NH⁷⁺ at a bond length of 0.3: from a local energy fitted at a few configurations to a proof

An electron moves around two fixed nuclei on the z axis: A, of charge 7, at z = −0.15, and B, of charge 1, at z = 0.15. Its distances are a from A and b from B. E is the ground-state energy. In atomic units, without the constant Coulomb energy between A and B,
  H = −∇²/2 + V, with V = −7/a − 1/b.
A large variational calculation gives E ≈ −27.7455 (computed), and the continuum starts at 0. The task is to prove a lower bound without a basis set.

The configurations are |a − b| ≤ 0.3 ≤ a + b. Let c = (a² + b² − 0.09)/(2ab), the cosine of the angle between the directions to A and B. The lowest state is unique and has no nodes, so it is a function of a and b. With Δ = ∇²,
  |∇a|² = 1, |∇b|² = 1, ∇a·∇b = c, Δa = 2/a, Δb = 2/b.

The local energy of φ = exp(−S) is
  W = Hφ/φ = V + ΔS/2 − |∇S|²/2.
For any state ψ of this form, integration by parts gives ⟨ψ|H − W|ψ⟩ = ∫|∇ψ − ψ∇φ/φ|²/2 ≥ 0, so E ≥ inf W (Barta's inequality). Here S must be finite inside the region. It may have cusps, but no kink across a surface, which would add a delta function to W. It is easy to choose the coefficients that maximize the lowest W on a sample of configurations, but that proves nothing, since the optimum tends to push W down wherever it is not sampled. So minimize W numerically to find a counterexample, a simple configuration where W is lower, add it to the sample, and optimize again. The coefficients are rounded one at a time, optimizing the rest again. Rounding can lower W a little. The final bound is a round number just below inf W, and its gap to E comes from the printed numbers. Where W can diverge, the constraint is that its leading coefficient is not negative. Limits are for ε → 0⁺.

Take S = αa + βb + γ(a − b)⁴ + δ ln(a² + b²) + η(a − b)⁵, for which
  ∂S/∂a = α + 4γ(a − b)³ + 5η(a − b)⁴ + 2δa/(a² + b²),
  ∂S/∂b = β − 4γ(a − b)³ − 5η(a − b)⁴ + 2δb/(a² + b²),
  ΔS = 2α/a + 8γ(a − b)³/a + 10η(a − b)⁴/a + 2β/b − 8γ(a − b)³/b − 10η(a − b)⁴/b + 24γ(a − b)² + 40η(a − b)³ − 24γc(a − b)² − 40ηc(a − b)³ + 12δ/(a² + b²) − 4δa²/(a² + b²)² − 4δb²/(a² + b²)² − 8δabc/(a² + b²)².
The last three terms of S were picked by scanning about 25 simple ones, with constants sized from the variational wave function. That scan already optimized S over all configurations, and proved E ≥ −28.44 with
  S = 6.85a + 0.69b − 5.23(a − b)⁴ − 0.03 ln(a² + b²) − 9(a − b)⁵.
Here the coefficients are found again from a sample, and the known optimum's gap to E sets how finely to round, and when to stop.

Begin with a sample of typical configurations, drawn at random from the variational wave function and moved to the nearest points of a coarse grid:
  a = 0.06, b = 0.34 (on the side of A): W ≈ −119.61 + 16.667α + 2.9412β − 0.93773γ + 29.447δ + 0.297η − (0.70711α + 0.50607β − 0.017653γ + 3.5988δ + 0.0061785η)² − (0.49386β + 0.043365γ + 2.8173δ − 0.015178η)²
  a = 0.3, b = 0.2 (on the side of B): W ≈ −28.33 + 3.333α + 5β + 0.07333γ + 26.04δ + 0.0125η − (0.7071α + 0.2357β + 0.001886γ + 3.989δ + 0.0002357η)² − (0.6667β − 0.002667γ + 2.051δ − 0.0003333η)²
  a = 0.25, b = 0.45 (on the side of A): W ≈ −30.22 + 4α + 2.222β + 0.04978γ + 10.11δ − 0.02133η − (0.7071α + 0.55β − 0.005028γ + 3.202δ + 0.001257η)² − (0.4444β + 0.01422γ + 1.509δ − 0.003556η)²
  a = 0.075, b = 0.325 (on the side of A): W ≈ −96.41 + 13.333α + 3.0769β − 0.21795γ + 32.521δ + 0.024038η − (0.70711α + 0.30823β − 0.02493γ + 2.7543δ + 0.0077906η)² − (0.63639β + 0.039775γ + 3.7183δ − 0.01243η)²
  a = 0.35, b = 0.55 (on the side of A): W ≈ −21.82 + 2.857α + 1.818β + 0.02909γ + 5.702δ − 0.01247η − (0.7071α + 0.6153β − 0.002939γ + 2.757δ + 0.0007347η)² − (0.3485β + 0.01115γ + 0.9019δ − 0.002788η)²
  a = 0.1, b = 0.3 (on the side of A): W ≈ −73.333 + 10α + 3.3333β + 0.18667γ + 38δ − 0.08η − (0.70711α + 0.11785β − 0.018856γ + 2.1213δ + 0.004714η)² − (0.69722β + 0.022311γ + 4.1833δ − 0.0055777η)²

Round 1. The best coefficients for the sample are about η = 610, δ = −1.88, γ = 280.9, β = 1.66 and α = 14.652, and the lowest W in it is then −21.08. That is above the computed E, so W must be lower somewhere else.
A counterexample is a = 0.3 + ε, b = ε (at B), where
  εW → β − 0.108γ − 0.0405η − 1.
With these coefficients that is −54, so W → −∞. Add it to the sample.

Round 2. The best coefficients for the sample are about η = −61, δ = −1.7, γ = 43.3, β = 3.22 and α = 12.36, and the lowest W in it is then −22.75. That is above the computed E, so W must be lower somewhere else.
A counterexample is a = ε, b = 0.3 + ε (at A), where
  εW → α − 0.108γ + 0.0405η − 7.
With these coefficients that is −1.8, so W → −∞. Add it to the sample.

Round 3. The best coefficients for the sample are about η = −32, δ = −1, γ = 19.2, β = 1.795 and α = 10.37, and the lowest W in it is then −25.03. That is above the computed E, so W must be lower somewhere else.
A counterexample is a = 0.1, b = 0.2 (between A and B, on the side of A), where
  W ≈ −75 + 10α + 5β + 0.22γ + 112δ − 0.0375η − (0.707α − 0.707β − 0.00566γ − 2.83δ + 0.000707η)².
With these coefficients that is −146. Add it to the sample.

Round 4. The best coefficients for the sample are about η = −4.7, δ = −0.027, γ = −2.8, β = 0.52 and α = 6.95, and the lowest W in it is then −27.89.
A counterexample is a = 0.29, b = 0.01 (between A and B, on the side of B), where
  W ≈ −124.14 + 3.4483α + 100β − 6.5964γ + 49.142δ − 2.0892η − (0.70711α − 0.70711β + 0.12418γ + 4.7028δ + 0.043463η)².
With these coefficients that is −36.17. Add it to the sample.

Round 5. The best coefficients for the sample are about η = −6.3, δ = −0.027, γ = −3.4, β = 0.53 and α = 6.94, and the lowest W in it is then −27.89.
A counterexample is a = 0.27, b = 0.03 (between A and B, on the side of B), where
  W ≈ −59.26 + 3.704α + 33.33β − 0.256γ + 60.15δ + 0.06144η − (0.7071α − 0.7071β + 0.0782γ + 4.599δ + 0.02346η)².
With these coefficients that is −32.99. Add it to the sample.

Round 6. The best coefficients for the sample are about η = −15, δ = −0.026, γ = −6.6, β = 0.57 and α = 6.903, and the lowest W in it is then −27.95.
A counterexample is a = 0.25, b = 0.05 (between A and B, on the side of B), where
  W ≈ −48 + 4α + 20β + 0.448γ + 73.37δ + 0.192η − (0.7071α − 0.7071β + 0.04525γ + 4.351δ + 0.01131η)².
With these coefficients that is −31.92. Add it to the sample.

Round 7. The best coefficients for the sample are about η = −3.9, δ = −0.042, γ = −2.8, β = 0.683 and α = 6.922, and the lowest W in it is then −28.20.
A counterexample is a = 1/ε + 0.3, b = 1/ε (far away, on the axis, on the side of B), where
  W → −α²/2 − αβ − β²/2.
With these coefficients that is −28.92. Add it to the sample.

Round 8. The best coefficients for the sample are about η = −16, δ = −0.024, γ = −8, β = 0.714 and α = 6.812, and the lowest W in it is then −28.33.
A counterexample is a = 0.24, b = 0.06 (between A and B, on the side of B), where
  W ≈ −45.833 + 4.1667α + 16.667β + 0.486γ + 80.738δ + 0.16767η − (0.70711α − 0.70711β + 0.032991γ + 4.1595δ + 0.0074229η)².
With these coefficients that is −28.72. Add it to the sample.

Round 9. The best coefficients for the sample are about η = −10, δ = −0.023, γ = −5.6, β = 0.68 and α = 6.85, and the lowest W in it is then −28.35.
A counterexample is a = 0.3, b = 0.1 (on the side of B), where
  W ≈ −33.33 + 3.333α + 10β + 0.1867γ + 38δ + 0.08η − (0.7071α + 0.1179β + 0.01886γ + 4.478δ + 0.004714η)² − (0.6972β − 0.02231γ + 1.394δ − 0.005578η)².
With these coefficients that is −28.60. Add it to the sample.

Round 10. The best coefficients for the sample are about η = −17, δ = −0.024, γ = −8.5, β = 0.74 and α = 6.796, and the lowest W in it is then −28.40.
A counterexample is a = 0.1, b = 0.4 (on the axis, on the side of A), where
  W ≈ −72.5 + 10α + 2.5β − 0.81γ + 17.99δ + 0.3038η − (0.7071α + 0.7071β + 4.159δ)².
With these coefficients that is −28.74. Add it to the sample.

Round 11. The best coefficients for the sample are about η = −14, δ = −0.024, γ = −7.63, β = 0.72 and α = 6.813, and the lowest W in it is then −28.42.
A counterexample is a = 0.06, b = 0.27 (on the side of A), where
  W ≈ −120.37 + 16.667α + 3.7037β + 0.2695γ + 56.901δ − 0.13634η − (0.70711α − 0.29463β − 0.037108γ − 0.97054δ + 0.0097409η)² − (0.6428β + 0.023812γ + 4.5374δ − 0.0062506η)².
With these coefficients that is −28.54. Add it to the sample.

Round 12. The best coefficients for the sample are about η = −13, δ = −0.023, γ = −7.23, β = 0.72 and α = 6.82, and the lowest W in it is then −28.43.
A counterexample is a = 0.2, b = 0.5 (on the axis, on the side of A), where
  W ≈ −37 + 5α + 2β − 0.324γ + 9.04δ + 0.122η − (0.707α + 0.707β + 3.41δ)².
With these coefficients that is −28.50. Add it to the sample.

Round 13. The best coefficients for the sample are about η = −10, δ = −0.028, γ = −5.75, β = 0.697 and α = 6.84, and the lowest W in it is then −28.42.
No configuration is much lower now. With S = 6.84a + 0.697b − 5.75(a − b)⁴ − 0.028 ln(a² + b²) − 10(a − b)⁵, the inequality W ≥ −28.46, with its denominators cleared, was verified rigorously for all configurations by Bernstein subdivision. That proves E ≥ −28.46, which leaves a gap of 0.71 to the computed E. This bound is worse than the −28.44 that the scan had already proved. Without rounding, the lowest W in the sample could reach −28.41 (computed). So no coefficients can give more than about that, and the rest of the gap needs more terms.